Sturm sequences for a biaxial spin 7 in a field

A spin 7 has H = D(Sᶻ)² + bSᶻ + g[(S⁺)² + (S⁻)²]/2, in the sector of odd Sᶻ. Enclose the two lowest levels E₀ and E₁ for
  (a) D = −2, b = 1, g = 3
  (b) D = 2, b = 2, g = 3
  (c) D = −2, b = 2, g = 1
  (d) D = 2, b = −1, g = 3

Bounds are rounded outwards (lower ones down, upper ones up), and square roots are rounded up. Percentages come from the rounded numbers as printed, and are rounded up.

(a) In the states with Sᶻ = 2k − 7, for k = 0 to 7, H is tridiagonal, and the squared element from k to k + 1 is cₖ = g²(k + 1)(2k + 1)(7 − k)(13 − 2k). The diagonal is d = (−105, −55, −21, −3, −1, −15, −45, −91), and c = (819, 3564, 6075, 7056, 6075, 3564, 819). With √c ≤ (28.7, 59.7, 78, 84, 78, 59.7, 28.7), Gershgorin gives E₀ ≥ −165. Gaussian elimination writes H − E as a sum of squares, weighted by the pivots q₀ = d₀ − E and qₖ₊₁ = dₖ₊₁ − E − cₖ/qₖ. By Sylvester's law of inertia, as many are negative as there are levels below E. They are exact fractions, shown rounded:
E | pivots (rounded) | levels below E
−153 | 48.00, 80.94, 87.97, 80.94, 64.82, 44.28, 27.52, 32.24 | 0
−152 | 47.00, 79.57, 86.21, 78.53, 61.15, 37.66, 12.36, −5.24 | 1
−127 | 22.00, 34.77, 3.51, −1608.80, 130.39, 65.41, 27.51, 6.23 | 1
−126 | 21.00, 32.00, −6.38, 1075.94, 118.44, 59.71, 21.31, −3.43 | 2
So −153 < E₀ < −152 and −127 < E₁ < −126. E₁ − E₀ is 26 to within 3.9%.

(b) The diagonal is d = (84, 40, 12, 0, 4, 24, 60, 112), and c = (819, 3564, 6075, 7056, 6075, 3564, 819). With √c ≤ (28.7, 59.7, 78, 84, 78, 59.7, 28.7), Gershgorin gives E₀ ≥ −162.
E | pivots (rounded) | levels below E
−130 | 214.00, 166.17, 120.55, 79.61, 45.36, 20.08, 12.55, 176.76 | 0
−129 | 213.00, 165.15, 119.42, 78.13, 42.69, 10.69, −144.44, 246.67 | 1
−59 | 143.00, 93.27, 32.79, −126.27, 118.88, 31.90, 7.27, 58.31 | 1
−58 | 142.00, 92.23, 31.36, −135.73, 113.99, 28.70, −6.16, 302.89 | 2
So −130 < E₀ < −129 and −59 < E₁ < −58. E₁ − E₀ is 71 to within 1.5%.

(c) The diagonal is d = (−112, −60, −24, −4, 0, −12, −40, −84), and c = (91, 396, 675, 784, 675, 396, 91). With √c ≤ (9.6, 19.9, 26, 28, 26, 19.9, 9.6), Gershgorin gives E₀ ≥ −121.6.
E | pivots (rounded) | levels below E
−114 | 2.00, 8.50, 43.41, 94.45, 105.70, 95.61, 69.86, 28.70 | 0
−113 | 1.00, −38.00, 99.42, 102.21, 105.33, 94.59, 68.81, 27.68 | 1
−87 | −25.00, 30.64, 50.08, 69.52, 75.72, 66.09, 41.01, 0.78 | 1
−86 | −26.00, 29.50, 48.58, 68.10, 74.49, 64.94, 39.90, −0.28 | 2
So −114 < E₀ < −113 and −87 < E₁ < −86. E₁ − E₀ is 27 to within 3.8%.

(d) The diagonal is d = (105, 55, 21, 3, 1, 15, 45, 91), and c = (819, 3564, 6075, 7056, 6075, 3564, 819). With √c ≤ (28.7, 59.7, 78, 84, 78, 59.7, 28.7), Gershgorin gives E₀ ≥ −161.
E | pivots (rounded) | levels below E
−130 | 235.00, 181.51, 131.37, 86.75, 49.67, 22.69, 17.90, 175.25 | 0
−129 | 234.00, 180.50, 130.25, 85.36, 47.34, 15.67, −53.44, 235.33 | 1
−59 | 164.00, 109.01, 47.30, −66.42, 166.23, 37.45, 8.84, 57.38 | 1
−58 | 163.00, 107.98, 45.99, −71.09, 158.26, 34.61, 0.03, −23545.65 | 2
So −130 < E₀ < −129 and −59 < E₁ < −58. E₁ − E₀ is 71 to within 1.5%.